Lower bounds from spin-reflection positivity for a C₁₁H₇ radical with two squares and one hexagon in the Pariser–Parr–Pople model

The molecule is C₁₁H₇, with the SMILES [CH2]C1=C2C=CC2=CC2=CC=C12. Its 11 carbons, numbered in that order, have one π orbital each, and the 13 bonds are 1–2–…–11, 2–11, 3–6 and 8–11. The Hamiltonian is H = −t Σ hᵢⱼ + U Σ nᵢ↑nᵢ↓ + Σ Vᵢⱼ(nᵢ − 1)(nⱼ − 1), where hᵢⱼ = Σσ (c†ᵢσ cⱼσ + h.c.) hops along a bond. Here t = 2.4 eV and U = 11.26 eV. The geometry is idealized as flat, with bonds of 1.4 Å, regular rings and radial bonds from the rings. The last sum has each pair of atoms once. At r Å apart, Vᵢⱼ is Ohno's form U/√(1 + (Ur/14.4)²) rounded to 0.01 eV, which at the shortest distances gives 7.59 eV at 1.40 Å, 6.11 eV at 1.98 Å and 5.25 eV at 2.425 Å.

E(M) is the lowest energy of this finite lattice model with 11 π electrons and Sᶻ = M, that is, with total spin at least M. We certify these energies and the spin gap.

Bounds are rounded outwards (lower ones down, upper ones up), unless marked ≈. Differences and percentages come from the printed numbers, and errors marked < are rounded up.

Atoms 1, 3, 5, 7, 9 and 11 form one sublattice, against five in the other, and we start from half the difference, M = 1/2. Exchange particles and holes for the down spins, with a sign on one sublattice. A state becomes a 462×462 matrix W, indexed by the occupations a of six up electrons and b of six down holes. H acts as L(W) = TW + WT + D∘W, where T is the spinless hopping, ∘ multiplies entries, and D(a, b) = ½Σᵢⱼ Vᵢⱼ(aᵢ − bᵢ)(aⱼ − bⱼ) with Vᵢᵢ = 11.26 eV. Moving one electron from atom 1 to 2 costs D = 11.26 − 7.59 = 3.67 eV. The matrix V has no eigenvalue below 1.54 eV, so the cross term −a·Vb is minus a Gram matrix.

Replacing a Hermitian W by |W| can't raise that term and changes no other, so some lowest state has W₀ ⪰ 0 (Lieb). If W ≻ 0 and L(W) ⪰ eW, then E(1/2) tr(W₀W) = tr(W₀L(W)) ≥ e tr(W₀W). This matrix form of Barta's bound needs only 462×462 factorizations for 213,444 amplitudes. The Hückel levels are ±6.0584, ±4.8000, ±3.3941, ±1.9015 and 0 (three times) eV. W = 1 has L(W) = 2T, so the lowest six give e ≈ 2×(−16.1540) = −32.3080 eV. The best determinant found gives −22.48157 eV and a converged Lanczos vector −23.55303 eV. Errors below are measured from the latter, as shares of the correlation energy between the two, 1.07146 eV.

The matrix exp(−βT) is a projected spin-density-wave state, and multiplying its entries by exp(−gD), a Jastrow factor, keeps it positive (β and g are in 1/eV). With tr W² = 1 and δ = 10⁻⁷ added to the diagonal, the largest e and the Rayleigh quotient bracket E(1/2) (a dash is below −100):

β | g = 0 | g = 0.02 | g = 0.05 | g = 0.07 | g = 0.1
0.3 | [−41, −22.2] | [−26.7, −22.0] | [−25.2, −21.4] | [−25.5, −21.0] | [−26.1, −20.1]
0.5 | [–, −22.62] | [−76, −22.96] | [−27.3, −23.12] | [−24.7, −23.02] | [−25.3, −22.62]
0.7 | [–, −22.2] | [–, −22.80] | [−38, −23.26] | [−27.3, −23.35] | [−25.7, −23.20]
1.5 | [–, −21.3] | [–, −22.1] | [−63, −22.95] | [−47, −23.22] | [−37, −23.31]
3 | [–, −21.1] | [–, −22.0] | [–, −22.82] | [−84, −23.12] | [−69, −23.25]
10 | [–, −21.1] | [–, −22.0] | [–, −22.82] | [–, −23.11] | [–, −23.25]

The best lower bound here, at β = 0.5 and g = 0.07, errs by 107%, and the best upper bound, at β = 0.7 and g = 0.07, by 19%. Lanczos vectors grown from W = 1 needn't be positive, so δ is tuned for their lower bounds.

steps | least eigenvalue of W | δ | E(1/2) ≥ | error | E(1/2) ≤ | error
4 | −0.03 | 0.1 | −27.49 | 367% | −20.192 | 314%
8 | −0.004 | 0.03 | −24.96 | 131% | −23.282 | 25%
12 | −0.002 | 0.03 | −25.25 | 158% | −23.492 | 5.7%
16 | −0.001 | 0.01 | −25.73 | 203% | −23.519 | 3.2%
24 | −4×10⁻⁴ | 0.003 | −23.90 | 32% | −23.5456 | 0.69%
32 | −3×10⁻⁴ | 0.001 | −24.68 | 105% | −23.55219 | 0.078%
48 | 10⁻⁶ | 10⁻⁴ | −23.566 | 1.2% | −23.55303 | <0.0010%

After 118 Lanczos steps, W's eigenvalues begin 0.771, 0.381, 0.335, 0.161 and 0.138. With δ = 10⁻⁷ it proves −23.55306 ≤ E(1/2) ≤ −23.55303 eV, in 3.1 s. Other sectors go the same way.

M | size of W | free electrons | E(M) ≥ | E(M) ≤ | E(M) − E(M − 1)
1/2 | 462 | −32.3080 | −23.5531 | −23.5530 | –
3/2 | 330 | −32.3080 | −23.1922 | −23.1921 | [0.3608, 0.3610]
5/2 | 165 | −28.5050 | −20.5290 | −20.5289 | [2.6631, 2.6633]
7/2 | 55 | −21.7168 | −15.5921 | −15.5920 | [4.9368, 4.9370]
9/2 | 11 | −12.1168 | −8.2584 | −8.2583 | [7.3336, 7.3338]
11/2 | 1 | 0.0000 | 0.0000 | 0.0000 | [8.2583, 8.2584]

So the ground state is a doublet, and the lowest state of higher spin is 0.3608 to 0.3610 eV above it, against 0.0000 eV for free electrons.